Two-electron density-matrix bounds for H₃SiNCO, (6e, 6o)

The model geometry is C3v, with these bond lengths in Å: C–O 1.17; C–N 1.20; Si–N 1.72; each Si–H 1.49. Angles: O–C–N 180°, C–N–Si 180°, H1–Si–N 109°. H is the Coulomb Hamiltonian of 6 electrons in the 6 natural orbitals of a ¹A′ CASSCF/def2-SVP solution, with 16 inner orbitals (13 a′, 3 a″) kept full. This finite model is defined by its integrals in double precision, and its lower bounds say nothing about the continuum.

Orbitals (Cs labels; main atomic weights):
1 (a′): σ(C–O); O 2p 64%, C 2p 20%
2 (a′), 3 (a″): π(C–O); O 2p 80%, C 2p 14%
4 (a′), 5 (a″): π*(C–O, C–N); C 2p 48%, O 2p 16%, non-valence 22%
6 (a′): σ*(C–O); C 2s 35%, O 2p 21%, C 2p 16%, non-valence 13%

The determinant Φ with occupations |222000⟩ lies at −457.6762 hartree. E is H's lowest singlet eigenvalue, in millihartree (mEh) from there, and −E will be called the correlation energy. How closely does each positivity condition bound E, and what does it forbid?

Energy bounds are rounded outwards (lower ones down, upper ones up). The gaps and percentages that follow come from the printed numbers, and are rounded down where marked ≥.

⟨H⟩ is linear in the one- and two-electron density matrices (the moments), so its minimum under conditions that every state obeys is a lower bound, here certified in interval arithmetic. The minimizing moments are called the optimum. With annihilators a, occupations n = a†a and their total N, ⟨B†B⟩ ≥ 0 for any linear combination B of monomials aa (D), a†a† (Q) or a†a (G). For aaa (T1) or a†aa (T2), the three-electron terms cancel in ⟨B†B + BB†⟩ ≥ 0. The moments are spin-invariant, and obey the sum rules ⟨X(N − 6)⟩ = ⟨XS_z⟩ = 0 for X = 1 or a†a. So the 6 electrons form 6 singlet and 9 triplet pairs, as do the 6 holes. The 204 distinct moments fill blocks of these sizes.
operators | A′ | A″
D, Q, spin 0 | 13 | 8
D, Q, spin 1 | 7 | 8
G, spin 0 | 20 | 16
G, spin 1 | 20 | 16
T1, spin 1/2 | 36 | 34
T1, spin 3/2 | 8 | 12
T2, spin 1/2 | 112 | 104
T2, spin 3/2 | 44 | 46

H couples Φ by V = 262 mEh to a function with occupations |211110⟩ that lies Δ = 1782 above it, so those two alone reach about Δ/2 − √(V² + Δ²/4) = −38. Full CI (95 ¹A′ functions) gives a state Ψ with the leading weights |222000⟩ 0.957, |211110⟩ 0.011, |202200⟩ 0.0070, |220020⟩ 0.0070, |112101⟩ 0.0064, |121011⟩ 0.0064 and occupations 1.979, 1.966, 1.966, 0.034, 0.034, 0.021. Ψ proves E ≤ −112.434 and is numerically exact, so a lower bound's gap to that is its own slack. Among cheaper upper bounds, CISD (31 functions) gives −106.7, CISDT (64 functions) gives −107.4 and CISDTQ (89 functions) gives −112.307.

In the ladder, Pauli caps each spin orbital at one electron. An eigenvalue is the least value of a condition's mean square over B with coefficients of norm 1, and the last column has those below −10⁻⁵ of the next two conditions, at each optimum.
conditions | E ≥ | gap | gap over −E | seconds | eigenvalues
D | −1233 | 1120.566 | 997% | 0.02 | Q −1.5, G −3.0
D+Pauli | −911 | 798.566 | 710% | 0.02 | Q −0.89, G −1.7
DQ | −682 | 569.566 | 507% | 0.02 | G −1.0, T1 −0.21
DG | −119.11 | 6.676 | 5.9% | 0.03 | Q −0.018, T1 −0.012
DQG | −115.24 | 2.806 | 2.5% | 0.04 | T1 −0.0025, T2 −0.0036
DQG+T1 | −114.56 | 2.126 | 1.9% | 0.08 | T2 −0.00065
DQG+T2 | −112.842 | 0.408 | 0.36% | 0.3 | –
DQG+T1+T2 | −112.842 | 0.408 | 0.36% | 0.4 | –

D alone lets orbital 1 [σ(C–O)] hold 2.76 electrons, and Pauli closes 29% of the D gap.

The D+Pauli optimum violates Q, for example on orbitals 1 [σ(C–O)] and 3 [π(C–O)]. Take B₁ = a†₃↑a†₃↓ and B₂ = a†₁↑a†₁↓.
rounded mean of | Ψ | D+Pauli
B₁†B₁ = (1−n₃↑)(1−n₃↓) = 1 − n₃↑ − n₃↓ + n₃↑n₃↓ | 0.008 | 0.679
B₂†B₂ = (1−n₁↑)(1−n₁↓) = 1 − n₁↑ − n₁↓ + n₁↑n₁↓ | 0.004 | 0.362
B₁†B₂ = a₃↓a₃↑a†₁↑a†₁↓ = a†₁↑a†₁↓a₃↓a₃↑ | 0.002 | −1.340
In the last column the cross term's size exceeds the Cauchy–Schwarz limit √(0.679×0.362) = 0.496. For B = B₁ + B₂, ⟨B†B⟩ = 0.679 + 0.362 − 2×1.340 = −1.639, against 0.016 in Ψ. In all, Q closes 29% of the D+Pauli gap. Imposing this 2×2 block alone gives E ≥ −897, or 6.1% of the gain from Q. All of Q on these 2 orbitals gives E ≥ −897, or 6.1% of that gain.

The DQ optimum violates G, for example on orbitals 1 [σ(C–O)], 2, 3 [π(C–O)], 4, 5 [π*(C–O, C–N)] and 6 [σ*(C–O)]. Take B₁ = a†₅↓a₃↓, B₂ = a†₄↓a₂↓ and B₃ = a†₁↑a₆↑.
rounded mean of | Ψ | DQ
B₁†B₁ = n₃↓(1−n₅↓) = n₃↓ − n₃↓n₅↓ | 0.982 | 0.903
B₂†B₂ = n₂↓(1−n₄↓) = n₂↓ − n₂↓n₄↓ | 0.982 | 0.903
B₃†B₃ = (1−n₁↑)n₆↑ = n₆↑ − n₁↑n₆↑ | 0.010 | 0.095
B₁†B₂ = a†₃↓a₅↓a†₄↓a₂↓ = −a†₃↓a†₄↓a₅↓a₂↓ | 0.013 | 0.002
B₁†B₃ = a†₃↓a₅↓a†₁↑a₆↑ = −a†₁↑a†₃↓a₆↑a₅↓ | −0.047 | −0.296
B₂†B₃ = a†₂↓a₄↓a†₁↑a₆↑ = −a†₁↑a†₂↓a₆↑a₄↓ | −0.047 | −0.296
For B = B₁ + B₂ + 3B₃, the last column gives ⟨B†B⟩ = 0.903 + 0.903 + 9×0.095 + 2×0.002 − 6×0.296 − 6×0.296 = −0.887, against 1.516 in Ψ. In all, G closes 99.5% of the DQ gap. Imposing this 3×3 block alone gives E ≥ −647, or 6.2% of the gain from G.

The DG optimum violates Q, for example on orbitals 1 [σ(C–O)] and 6 [σ*(C–O)]. Take B₁ = a†₆↑a†₆↓ and B₂ = a†₁↑a†₁↓.
rounded mean of | Ψ | DG
B₁†B₁ = (1−n₆↑)(1−n₆↓) = 1 − n₆↑ − n₆↓ + n₆↑n₆↓ | 0.9828 | 0.9836
B₂†B₂ = (1−n₁↑)(1−n₁↓) = 1 − n₁↑ − n₁↓ + n₁↑n₁↓ | 0.0037 | 0.0023
B₁†B₂ = a₆↓a₆↑a†₁↑a†₁↓ = a†₁↑a†₁↓a₆↓a₆↑ | −0.0577 | −0.0706
In the last column the cross term's size exceeds the Cauchy–Schwarz limit √(0.9836×0.0023) = 0.0476. For B = B₁ + 10B₂, ⟨B†B⟩ = 0.9836 + 100×0.0023 − 20×0.0706 = −0.1984, against 0.1988 in Ψ. In all, Q closes 58% of the DG gap. Imposing this 2×2 block alone gives E ≥ −118.77, or 8.8% of the gain from Q. All of Q on these 2 orbitals gives E ≥ −118.72, or 10% of that gain.

The DQG optimum violates T1, for example on orbitals 1 [σ(C–O)], 2 [π(C–O)], 4 [π*(C–O, C–N)] and 6 [σ*(C–O)]. Take B₁ = a₆↓a₂↑a₁↑ and B₂ = a₄↑a₂↓a₂↑ (braces are anticommutators).
rounded mean of | Ψ | DQG
{B₁†, B₁} = n₁↑n₂↑n₆↓ + (1−n₁↑)(1−n₂↑)(1−n₆↓) = 1 − n₁↑ − n₂↑ − n₆↓ + n₁↑n₂↑ + n₁↑n₆↓ + n₂↑n₆↓ | 0.0052 | 0.0051
{B₂†, B₂} = n₂↑n₂↓n₄↑ + (1−n₂↑)(1−n₂↓)(1−n₄↑) | 0.0005 | −0.0001
{B₁†, B₂} = −[n₂↑ + (1−n₂↑)]a†₁↑a†₆↓a₄↑a₂↓ = −a†₁↑a†₆↓a₄↑a₂↓ | −0.0008 | −0.0022
The last column's −0.0001 for B₂ is already impossible, and the cross term makes it worse. For B = B₁ + 2B₂, ⟨B†B + BB†⟩ = 0.0051 − 4×0.0001 − 4×0.0022 = −0.0041, against 0.0040 in Ψ. In all, T1 closes 24% of the DQG gap. Imposing this 2×2 block alone gives E ≥ −115.21, or 4.4% of the gain from T1. All of T1 on these 4 orbitals gives E ≥ −115.06, or 26% of that gain.

The DQG optimum violates T2, for example on orbitals 1 [σ(C–O)], 2 [π(C–O)], 4 [π*(C–O, C–N)] and 6 [σ*(C–O)]. Take B₁ = a†₆↓a₆↑a₄↑ and B₂ = a†₂↓a₆↑a₁↑.
rounded mean of | Ψ | DQG
{B₁†, B₁} = n₄↑n₆↑(1−n₆↓) + (1−n₄↑)(1−n₆↑)n₆↓ = n₆↓ + n₄↑n₆↑ − n₄↑n₆↓ − n₆↑n₆↓ | 0.0053 | 0.0051
{B₂†, B₂} = n₁↑(1−n₂↓)n₆↑ + (1−n₁↑)n₂↓(1−n₆↑) | 0.0007 | 0.0001
{B₁†, B₂} = [n₆↑ + (1−n₆↑)]a†₂↓a†₄↑a₆↓a₁↑ = a†₂↓a†₄↑a₆↓a₁↑ | 0.0008 | 0.0022
In the last column the cross term's size exceeds the Cauchy–Schwarz limit √(0.0051×0.0001) = 0.0007. For B = B₁ − 2B₂, ⟨B†B + BB†⟩ = 0.0051 + 4×0.0001 − 4×0.0022 = −0.0033, against 0.0049 in Ψ. In all, T2 closes 85% of the DQG gap. Imposing this 2×2 block alone gives E ≥ −115.22, or 0.8% of the gain from T2. All of T2 on these 4 orbitals gives E ≥ −114.94, or 13% of that gain.

T2 closes 81% of the DQG+T1 gap. Its eigenvalue −0.00065 at that optimum belongs to B = 0.58 n₅↑a₃↑ + 0.32 a†₅↓a₅↑a₃↓ + 0.29 a†₄↑a₅↑a₂↑ + 0.26 n₅↓a₃↑ + 0.23 n₄↑a₃↑ + …

The optima's moments, here and above, are uncertified. In this selection, n with no arrow counts both spins, and S is an orbital's spin.
rounded mean of | Ψ | DQG+T1+T2 | DQG+T1 | DQG | DQ
n₁ | 1.979 | 1.979 | 1.978 | 1.978 | 1.809
n₂, n₃ | 1.966 | 1.966 | 1.964 | 1.964 | 1.807
n₄, n₅ | 0.034 | 0.034 | 0.035 | 0.036 | 0.193
n₆ | 0.021 | 0.021 | 0.022 | 0.023 | 0.191
a†₄↑a†₄↓a₂↓a₂↑ | −0.085 | −0.085 | −0.086 | −0.085 | −0.291
a†₆↑a†₆↓a₁↓a₁↑ | −0.058 | −0.058 | −0.058 | −0.057 | −0.289
a†₆↑a†₆↓a₂↓a₂↑ | −0.014 | −0.014 | −0.016 | −0.024 | −0.005
S₂·S₄ | −0.012 | −0.012 | −0.013 | −0.012 | −0.004
S₁·S₆ | −0.009 | −0.009 | −0.009 | −0.008 | −0.001

So −112.842 ≤ E ≤ −112.434. CISD provably holds at least 106.7/115.24 ≥ 92.5% of the correlation energy by DQG, and 106.7/112.842 ≥ 94.5% by DQG+T1+T2.